Carrying a lower bound's operators from one geometry to the next: 5 electrons in 4 orbitals of the phenoxy radical with its O–C2 bond stretched to 1.75 Å

The phenoxy radical (C₆H₅O, SMILES [O]c1ccccc1, with its heavy atoms numbered from the left), with its O–C2 bond stretched from 1.24 to 1.75 Å. It lies in the yz plane. We keep 5 electrons in 4 atom-centred combinations of ROHF/6-31G orbitals of the doublet, and freeze the other 44. They are 1 = py(O), 2 = sp(O→C2), 3 = sp(C2→O), 4 = px(O).

Let a_p and b_p remove an up and a down electron from orbital p, and E_pq = a_p†a_q + b_p†b_q. Then H = Σ h_pq E_pq + ½ Σ (pq|rs) (E_pq E_rs − δ_qr E_ps) is defined by these rounded integrals, with h_pq = h_qp and (pq|rs) = (qp|rs) = (rs|pq). Any others are set to zero. That can drop small repulsion integrals, apart from their mean field, which we add to h. With that and the rounding, this H is only a model of the active space. Energies are in millihartree.
h11 = −3099, h22 = −3293, h33 = −1905, h44 = −3105, h23 = −227
(11|11) = 778, (11|22) = 732, (11|33) = 350, (11|44) = 707, (22|22) = 880, (22|33) = 417, (22|44) = 737, (33|33) = 731, (33|44) = 348, (44|44) = 791
(12|12) = 53, (13|13) = 3, (14|14) = 39, (23|23) = 11, (24|24) = 53, (34|34) = 2
(11|23) = −14, (22|23) = −11, (33|23) = 8, (44|23) = −15

E₀ is the lowest energy of this finite-basis H for 5 electrons with total spin 1/2. ⟨H⟩ is linear in the moments γ_pq = ⟨E_pq⟩ and Γ(pq|rs) = ⟨E_pq E_rs⟩ − δ_qr γ_ps, the spin-free one- and two-electron reduced density matrices (RDMs). As H is real, we can take the state to be real, with γ_pq = γ_qp and Γ(pq|rs) = Γ(rs|pq) = Γ(qp|sr). Minimizing ⟨H⟩ over all values of the moments that meet a chosen set of necessary conditions is a semidefinite program, and gives a lower bound (the variational 2-RDM method, or bootstrap).

Our operators are the excitations E_pq, the triplet excitations M_pq = √6 b_p†a_q, the singlet pairs S_pq = b_q a_p + b_p a_q, the triplet pairs T_pq = √6 a_q a_p, the hole pairs S† and T†, and c_p = √2 a_p and c†. The square roots only clear fractions. Averaging a state over all directions of its spin leaves γ and Γ unchanged, so we always do so, for trial states too. Then γ and Γ determine the averages of our operators' products, through ⟨a_p†a_q⟩ = γ_pq/2, ⟨a_p†b_r†b_s a_q⟩ = [2Γ(pq|rs) + Γ(ps|rq)]/6 and ⟨a_p†a_r†a_s a_q⟩ = [Γ(pq|rs) − Γ(ps|rq)]/6, and the same with a and b exchanged.

The N-representability conditions that we impose are:
- Sum rules, two for the number of electrons and one for the total spin: Σ γ_pp = 5, Σ_r Γ(pq|rr) = 4γ_pq and Σ Γ(pq|qp) = −4.
- The square O†O has ⟨O†O⟩ ≥ 0 for every real combination O of the operators in a chosen basis, so that their moment matrix ⟨A†B⟩ is positive semidefinite. It has a block for each type of operator, and the constant 1 counts as type E. Complete blocks give the P (S, T), Q (S†, T†) and G (E, M) conditions.

For a cubic operator O, the three-body terms cancel in the anticommutator {O†, O} = O†O + OO†, which we take as its square. So ⟨{O†, O}⟩ ≥ 0 is one more condition on the same moments (Erdahl). Cubic operators in the basis get blocks of their own, with entries ⟨{A†, B}⟩. The blocks Ec and Ma hold the products E_pq c_r (spin 1/2) and M_pq a_r (spin 3/2), and if complete they give the T2 condition. Sc and Ta hold S_pq c_r (spin 1/2) and T_pq a_r (spin 3/2), and give T1. Not all are independent, as S_pq c_r + S_qr c_p + S_rp c_q = 0.

This H is small enough to diagonalize, so we do that first. To make a trial state, we take the main kets of the exact lowest state, and optimize and round their amplitudes. This trial state, which we don't normalize, gives an upper bound. In its kets, pq creates the singlet pair a_p†b_q† + a_q†b_p†, pp creates a_p†b_p†, and a lone p creates a_p†.
ψ = 200|11 23 4⟩ + 189|11 22 4⟩ + 95|11 33 4⟩ + 22|11 24 3⟩ − 5|22 33 4⟩
Its energy is U ≈ −9170.388, and its correlation energy, counted from the determinant of its most occupied natural orbitals, is 32. The orbitals hold 2.00, 1.23, 0.77 and 1.00 electrons. By the gap we mean U minus the lower bound, and by a gain or loss a rise or fall of the lower bound. We also use E₀ to judge our progress and decide when to stop.

We start with every linear and quadratic operator in the basis. The bound is then −9171.757.

At each step we look for single operators or small groups that would rule out the current minimizer, and shortlist them, mainly by cheap estimates that use ψ. We try each candidate by solving again, and keep the one that raises the bound most per operator. Those that we show or work through are picked afterwards: the winner, and a sample that favours large gains and violations. Choices are made before rounding, and ties or very near ties are broken arbitrarily. Gains, losses and computed bounds follow from the rounded gaps, so a very small gain or loss shows as zero. Moments, matrix entries, weights and other diagnostics are each rounded from unrounded values, so they can disagree in the last digits, or show as zero when small. Numbers are computed in floating point unless they are called proved. Proved bounds are rounded outwards, and the windows between them come from the printed numbers, as do percentages. By the minimizer we mean the optimal moments, taken near their analytic centre if they aren't unique.

In tables, O combines the new operators, and perhaps some already in the basis, so that its square has a negative average at the minimizer.

Steps 1 to 5, showing only what we keep:
step | gap | add | O | ⟨{O†, O}⟩ | in ψ | gain
1 | 1.369 | M22a3, M43a4 | M22a3 + 0.1 M43a4 | −0.020 | 0.012 | 0.306
2 | 1.063 | S11c3, S33c2 | S33c2 + 0.05 S11c3 | −0.0062 | 0.0030 | 0.224
3 | 0.839 | S11c2 | S33c2 + 0.1 S11c3 − 0.05 S11c2 | −0.0013 | 0.0017 | 0.068
4 | 0.771 | S23c4, S24c3 | S24c3 + 0.4 S23c4 | −0.010 | 0.0007 | 0.088
5 | 0.683 | M22a4, M33a4 | M33a4 + 0.9 M22a4 | −0.026 | 0.0002 | 0.472

With 9 operators added, the gap is 0.211. We stop here, because the gap is small enough. Complete blocks would leave 0.040. We try removing each cubic operator in turn, and drop M22a3 and M43a4, which add little. The gap is then 0.211.

The dual solution is a certificate: it writes ⟨H⟩ as the bound plus nonnegative terms, such as weighted squares. A term's slack is its value in ψ, so the slacks add up to the gap and show where the bound, or ψ, falls short. In a tight certificate, an operator's square can therefore have a large weight only if the operator nearly annihilates ψ. A certificate's split into squares isn't unique, so squares that we quote in different places can come from different splits.

The sum-of-squares certificate for the conditions that we chose, rounded to rational numbers and verified in exact arithmetic, proves E₀ ≥ −9170.599. These are some of its main squares:
weight | operator | slack
90 | E22 − 0.96 E23 − 0.93 E33 + 0.48 E32 + … | 0.002
20 | M23 − M32 + 0.81 M33 − 0.69 M22 + … | 0.089
65 | S24c3 + 0.41 S23c4 | 0.021
35 | M33a4 + 0.89 M22a4 | 0.0001
The operator M32 + 1.3 M22 puts an electron into the bonding combination of sp(C2→O) and sp(O→C2), φ3 + 1.3φ2 (where φ_p is orbital p), which already holds 1.95 electrons. So its square averages to only 0.21 in ψ, against 1.8 for M32 alone.
To see why S24c3 and S23c4 go together, note that S24c3|11 23 4⟩ = −0.5 S23c4|11 23 4⟩ and S24c3|11 24 3⟩ = S23c4|11 23 4⟩. In ψ, |11 23 4⟩ and |11 24 3⟩ have amplitudes 200 and 22, so they cancel in S24c3 + 0.39 S23c4. Its square averages to 0.0016 in ψ, against 0.42 for S24c3 alone.
Note that M33a4|11 23 4⟩ = −M22a4|11 23 4⟩ and M33a4|11 24 3⟩ = M22a4|11 23 4⟩. In ψ, |11 23 4⟩ and |11 24 3⟩ have amplitudes 200 and 22, so they cancel in M33a4 + 0.89 M22a4. Its square averages to 0 in ψ, against 1.6 for M33a4 alone.

With the trial state, we have proved −9170.599 ≤ E₀ ≤ −9170.387, a window of 0.212, or 0.66% of ψ's correlation energy. Our earlier diagonalization gave E₀ ≈ −9170.393, so the lower bound is off by 0.206 and the upper by 0.006.

The next geometry: 5 electrons in 4 orbitals of the phenoxy radical with its O–C2 bond stretched to 2.15 Å. The orbitals are now 1 = py(O), 2 = p(O→C2), 3 = sp(C2→O), 4 = px(O). We number each geometry's orbitals to match the last as well as we can, by their names, integrals and mean-field density, and carry each operator over by those numbers. H now has these integrals:
h11 = −3028, h22 = −3032, h33 = −1575, h44 = −3063, h23 = −109
(11|11) = 782, (11|22) = 698, (11|33) = 287, (11|44) = 717, (22|22) = 779, (22|33) = 331, (22|44) = 709, (33|33) = 676, (33|44) = 287, (44|44) = 810
(12|12) = 42, (14|14) = 40, (23|23) = 9, (24|24) = 43
(11|23) = −13, (22|23) = −12, (33|23) = −6, (44|23) = −14

As before, we first diagonalize H and make a trial state:
ψ = 200|11 23 4⟩ + 159|11 22 4⟩ + 68|11 33 4⟩ + 34|11 24 3⟩ − 3|22 33 4⟩
Its energy is U ≈ −8511.184, and its correlation energy, counted from the determinant of its most occupied natural orbitals, is 51. The orbitals hold 2.00, 1.21, 0.79 and 1.00 electrons.

With the same 7 cubic operators, the bound is −8512.109 and the gap is 0.925. This is what removing some of them would lose, for the last H and for this one:
operator | loss before | loss now
M22a4 | 0.564 | 0.356
M33a4 | 0.564 | 0.356
S11c2 | 0.063 | 0.028
S11c3 | 0.155 | 0.098
S23c4 | 0.689 | 0.437
S24c3 | 0.689 | 0.437
S33c2 | 0.155 | 0.161

If a square averages to −v at the minimizer, forcing it up to zero should raise the bound by about kv²/2, where k is its stiffness. A new operator often gains more than that, since it allows other squares too. One extra solve gives the stiffness of every square: 1/k = gᵀ(∇²Φ)⁻¹g, where g is the gradient of that average with respect to the independent moments, and Φ = −μ Σ log det is the interior-point solver's barrier, summed over the blocks and scalar inequalities, at the central path's point with μ = gap/200.

Step 1. The gap is 0.925. We try 20 candidates, and show 10.
Terms with most slack, taking at most one from each block: the square of M23 − M32 + 0.73 M33 − 0.53 M22 + … with weight 30 has 0.82.
(a) The minimizer has γ11 = 1.90 (2.00 in ψ). For A = E13c3 and B = E12c3,
⟨{A†, A}⟩ = γ11 − Γ(11|33) + Γ(33|33) = 0.497
⟨{A†, B}⟩ = Γ(12|31) + Γ(23|33) = −0.5688, ⟨{B†, B}⟩ = 2γ11 − Γ(11|33) + 2Γ(12|21) + Γ(22|33) = 0.640
So O = A + 0.9B has ⟨{O†, O}⟩ = −0.0084, against 0.015 in ψ.
Adding E12c3 and E13c3 would give the enlarged matrix the lowest eigenvalue −0.0051, whose eigenvector's square has stiffness 60, which suggests a gain of 0.001. They gain 0.000. The new minimizer satisfies this square mainly by moving Γ(12|31) from −0.8175 to −0.8122.
(b) The minimizer has Γ(33|44) = 0.89 (0.79 in ψ) and Γ(22|44) = 1.31 (1.21 in ψ). For A = M42a3, B = M33a4 and C = M22a4,
⟨{A†, A}⟩ = 3γ44 + Γ(22|33) − 2Γ(22|44) − Γ(23|32) − Γ(24|42) − 2Γ(33|44) − Γ(34|43) = 0.0009
⟨{A†, B}⟩ = 3Γ(24|34) = 0.0263, ⟨{B†, B}⟩ = 3γ33 − 3Γ(33|33) − Γ(33|44) − 2Γ(34|43) = 1.641
⟨{A†, C}⟩ = −3Γ(24|34) = −0.0263, ⟨{B†, C}⟩ = −Γ(22|33) − 2Γ(23|32) = −2.0227, ⟨{C†, C}⟩ = 3γ22 − 3Γ(22|22) − Γ(22|44) − 2Γ(24|42) = 2.493
So O = A − 0.84B − 0.67C has ⟨{O†, O}⟩ = −0.0078, against 0.0021 in ψ.
Adding M42a3 would give eigenvalue −0.0036 and stiffness 4900, so we expect 0.032. It gains 0.041.
(c) The minimizer has γ33 = 0.795 (0.791 in ψ). For A = S33c2, B = S44c3 and C = S11c3,
⟨{A†, A}⟩ = 8 − 4γ22 − 8γ33 + 4Γ(22|33) + 4Γ(33|33) = 0.0019
⟨{A†, B}⟩ = −4Γ(24|34) = −0.035, ⟨{B†, B}⟩ = 8 − 4γ33 − 8γ44 + 4Γ(33|44) + 4Γ(44|44) = 0.37
⟨{A†, C}⟩ = −4Γ(12|13) = −0.064, ⟨{B†, C}⟩ = 4Γ(14|14) = 0.00, ⟨{C†, C}⟩ = 8 − 8γ11 − 4γ33 + 4Γ(11|11) + 4Γ(11|33) = 2.81
So O = A + 0.1B + 0.02C has ⟨{O†, O}⟩ = −0.0028, against 0.00021 in ψ.
Adding S44c3 would give eigenvalue −0.0032 and stiffness 3200, so we expect 0.016. It gains 0.051.
Gains from other candidates: E12c2, E12c3 and E13c3 → 0.000; E12c3, E13c2 and E13c3 → 0.000; M11a4, M23a4 and M32a4 → 0.046; M23a4 and M32a4 → 0.008; S12c3 and S22c1 → 0.000; S12c3, S22c1 and S33c1 → 0.000; S44c2 → 0.045.
We keep S44c3, which takes three electrons from sp(C2→O) and px(O). The new certificate has S44c3 in the square of S33c2 + 0.05 S11c3 + 0.03 S44c3 + …, with weight 51.

With 1 operator added, the gap is 0.874. We stop here, because the gap is small enough. Complete blocks would leave 0.097. We try removing each cubic operator in turn, but drop none.

The sum-of-squares certificate for the conditions that we chose, rounded to rational numbers and verified in exact arithmetic, proves E₀ ≥ −8512.058. These are some of its main squares:
weight | operator | slack
64 | E33 + 0.61 E23 − 0.45 E22 − 0.65 + … | 0.01
29 | M23 − M32 + 0.73 M33 − 0.53 M22 + … | 0.77
13 | S24c3 + 0.34 S23c4 | 0.01
8.4 | M33a4 + 0.81 M22a4 | 0.01
Note that M33a4|11 23 4⟩ = −M22a4|11 23 4⟩ and M33a4|11 24 3⟩ = M22a4|11 23 4⟩. In ψ, |11 23 4⟩ and |11 24 3⟩ have amplitudes 200 and 34, so they cancel in M33a4 + 0.83 M22a4. Its square averages to 0 in ψ, against 1.7 for M33a4 alone.

With the trial state, we have proved −8512.058 ≤ E₀ ≤ −8511.183, a window of 0.875, or 1.7% of ψ's correlation energy. Our earlier diagonalization gave E₀ ≈ −8511.185, so the lower bound is off by 0.873 and the upper by 0.002.

The next geometry: 5 electrons in 4 orbitals of the phenoxy radical with its O–C2 bond stretched to 3.15 Å. The orbitals are now 1 = py(O), 2 = p(O→C2), 3 = p(C2→O), 4 = px(O). H now has these integrals:
h11 = −2929, h22 = −2771, h33 = −1075, h44 = −2966, h23 = −54
(11|11) = 782, (11|22) = 664, (11|33) = 188, (11|44) = 716, (22|22) = 696, (22|33) = 213, (22|44) = 674, (33|33) = 625, (33|44) = 189, (44|44) = 808
(12|12) = 36, (14|14) = 40, (23|23) = 5, (24|24) = 37
(11|23) = −6, (22|23) = −6, (33|23) = −17, (44|23) = −7

As before, we first diagonalize H and make a trial state:
ψ = 100|23 44 1⟩ + 54|22 44 1⟩ + 29|12 44 3⟩ + 19|33 44 1⟩
Its energy is U ≈ −7845.962. The orbitals hold 1.00, 1.13, 0.87 and 2.00 electrons.

With the same 8 cubic operators, the bound is −7849.61 and the gap is 3.65. This is what removing some of them would lose, for the last H and for this one:
operator | loss before | loss now
M22a4 | 0.384 | 0.00
M33a4 | 0.384 | 0.00
S11c2 | 0.032 | 0.00
S11c3 | 0.118 | 0.00
S23c4 | 0.481 | 0.00
S24c3 | 0.481 | 0.00
S33c2 | 0.212 | 0.03
S44c3 | 0.051 | 0.03

Step 1. The gap is 3.65. We try 10 candidates, and show 7.
The off-diagonal moments that lower the minimizer's energy most, relative to ψ, are Γ(12|21) = −0.94 (−0.89 in ψ; coefficient 36 in ⟨H⟩, counting every term with this moment).
Gains from some candidates: E12c3 and E13c2 → 0.08; M11a2 and M32a3 → 0.09; M11a3 and M22a3 → 0.13; M21a2 and M31a3 → 0.05; S12c3 and S13c2 → 0.08; S12c3 and S23c1 → 0.08; S13c2 and S23c1 → 0.08.
A larger group can help where its members can't. So when progress is slow, we may also add many of a block's operators at once, and repeatedly drop those that the certificate needs least. Of the groups along the way that are small enough for one step (never over 14) and keep over 15% of the gain that the pruning starts with, we take the one that gains most per operator. Blocks that are hardly violated or lack fewer than four operators are left out. A dash means that the operators added gain too little to be worth pruning, or that pruning left no such group.
block | lowest eigenvalue if complete | missing operators | gain from all | group left by pruning | its gain | per operator
Ec | −0.17 | 64 | 3.18 | E11c2, E12c1, E13c1, E22c2, E23c3, E32c3, E33c3, E42c4, E43c4, E44c2 | 2.54 | 0.25
Ma | −0.13 | 22 | 2.26 | M11a3, M22a3, M43a4 | 2.02 | 0.67
Sc | −0.20 | 18 | 0.16 | – | – | –
We keep M11a3, M22a3 and M43a4.

With 3 operators added, the gap is 1.634. We stop here, because the gap is small enough. Complete blocks would leave 0.221. We try removing each cubic operator in turn, and drop M22a4, M33a4, S11c2, S11c3, S23c4, S24c3, S33c2 and S44c3, which add little. The gap is then 1.653.

The sum-of-squares certificate for the conditions that we chose, rounded to rational numbers and verified in exact arithmetic, proves E₀ ≥ −7847.615. These are some of its main squares:
weight | operator | slack
135 | S33 − 0.25 S23 + 0.03 S22 + … | 0.04
92 | E33 + 0.4 E23 − 0.22 E22 − 0.72 + … | 0.01
26 | S33† + 0.64 S23† + … | 0.01
18 | M22a3 − 0.39 M11a3 + 0.39 M43a4 | 1.44
Note that M22a3|12 44 3⟩ = M11a3|23 44 1⟩. These kets have amplitudes 29 and 100 in ψ, so they cancel in M22a3 − 0.29 M11a3. Its square averages to 0.065 in ψ, against 0.26 for M22a3 alone.

With the trial state, we have proved −7847.615 ≤ E₀ ≤ −7845.961, a window of 1.654. Our earlier diagonalization gave E₀ ≈ −7845.992, so the lower bound is off by 1.623 and the upper by 0.031.

Here is a summary, with the gap that each H has if we give it the final basis, or complete blocks:
O–C2 in Å | gap at first | added | dropped | kept | gap then | with the final basis | with complete blocks
1.75 | 1.369 | 9 | 2 | 7 | 0.211 | 1.063 | 0.040
2.15 | 0.925 | 1 | 0 | 8 | 0.874 | 1.511 | 0.097
3.15 | 3.65 | 3 | 8 | 3 | 1.653 | 1.653 | 0.221